Magnetization steps of spins 1/2 on a ring of 6 with a dangling site on each vertex

All 12 sites have spin s = 1/2. H = Σ J Sᵢ·Sⱼ over 12 bonds:
J = 2 on 1–2, 1–6, 2–3, 3–4, 4–5, 5–6
J = 1 on 1–7, 2–8, 3–9, 4–10, 5–11, 6–12
Bound the lowest energy E(S) of each total spin. With M the total Sᶻ, which M are provably the ground state's in H − hM?

Bounds on E(S) are rounded outwards (lower ones down, upper ones up), and the largest ε is rounded up. Gaps, steps and percentages come from the printed numbers.

The polarized state has E(6) = 6×0.5 + 6×0.25 = 4.5. A magnon Σ uᵢS⁻ᵢ lowers this by ε if εuᵢ = Σⱼ J sⱼ(uᵢ − uⱼ). Here Σⱼ J sⱼ is 2.5 on {1…6} and 0.5 on {7…12}, which leads to ε(ε − 1)(ε² − 2ε + 1/2)²(ε² − 4ε + 3/2)²(ε² − 5ε + 2) = 0. The largest ε is the top root of ε² − 5ε + 2, just under 4.5616. Magnons are bosons whose hard cores and SᶻSᶻ repulsion (J > 0) only raise the energy, so E(6 − k) ≥ 4.5 − 4.5616k, and ε is the saturation field.

For S = 4, split H − 5M into solvable pieces, whose minima add up to a lower bound. S(A) sums the spins on the sites A, and a ⊗ b → c gives the sizes of two spins and of their sum. M′ is a piece's own M:
  2 S₁·S₂ − 2M′ is least at 1/2 ⊗ 1/2 → 0: 2×(−0.75) − 2×0 = −1.5; likewise S₁·S₆, S₂·S₃, S₃·S₄, S₄·S₅ and S₅·S₆
  S₁·S₇ − M′ is least at 1/2 ⊗ 1/2 → 0: −0.75 − 1×0 = −0.75; likewise S₂·S₈, S₃·S₉, S₄·S₁₀, S₅·S₁₁ and S₆·S₁₂
The pieces' fields total 2×2 + 1 = 5 on 1…6; 1 on 7…12. The field missing on single spins costs at most 6×4×(1/2) = 12. The sum is −6×1.5 − 6×0.75 − 12 = −25.5, so at M = S, E(S) ≥ −25.5 + 5S.

A moment bound minimizes ⟨H⟩ requiring only ⟨O†O⟩ ≥ 0 for spin polynomials O of a given degree (at degree 3, scalars and vectors on connected sites), and that S² acts as S(S+1) in the moments used. From degree 2 it also uses two facts about a sector's lowest state: ⟨[H, Sᵢ·Sⱼ×Sₖ]⟩ = 0, and ⟨[O, [H, O]]⟩ ≥ 0 for O = Σ c Sᵢ·Sⱼ. At S = 4 the sizes are 10 (<0.1 s), 160 (0.2 s) and 254 (0.3 s) moments. Certified bounds on E(S), with the pieces retuned for each S:
S | multiplets | magnons ≥ | pieces ≥ | degree 1 ≥ | degree 2 ≥ | degree 3 ≥ | trial ≤
5 | 11 | −0.062 | −0.500 | −9.887 | −0.062 | −0.062 | −0.061
4 | 54 | −4.624 | −5.500 | −11.412 | −3.902 | −3.879 | −3.876
3 | 154 | −9.185 | −7.500 | −12.367 | −5.993 | −5.955 | −5.939
2 | 275 | −13.747 | −7.500 | −12.970 | −6.618 | −6.560 | −6.507
1 | 297 | −18.308 | −7.500 | −13.331 | −6.933 | −6.889 | −6.846
0 | 132 | −22.870 | −7.500 | −13.501 | −7.069 | −7.042 | −7.031

Relative to the spectrum's width, about 4.5 + 7.031 = 11.531, the worst gaps to the trial energies are 137% for magnons (at S = 0), 14% for pieces (at S = 4), 85% for degree 1 (at S = 5), 0.96% for degree 2 (at S = 2) and 0.46% for degree 3 (at S = 2).

M = S is lowest wherever its trial energy − hS is below the lower bound − hS′ of every other spin S′. That proves these steps below saturation:
  M = 0 between h = 0 and −6.889 + 7.031 = 0.142
  M = 1 between h = −6.846 + 7.042 = 0.196 and −6.56 + 6.846 = 0.286
  M = 2 between h = −6.507 + 6.889 = 0.382 and −5.955 + 6.507 = 0.552
  M = 3 between h = −5.939 + 6.56 = 0.621 and −3.879 + 5.939 = 2.06
  M = 4 between h = −3.876 + 5.955 = 2.079 and −0.062 + 3.876 = 3.814
  M = 5 between h = −0.061 + 3.879 = 3.818 and 4.5 + 0.061 = 4.561
The widest of these, at 2/3 of the full M, spans 38% of the saturation field. The graph is bipartite, so Lieb–Mattis gives S = 0 at h = 0 without any numerics.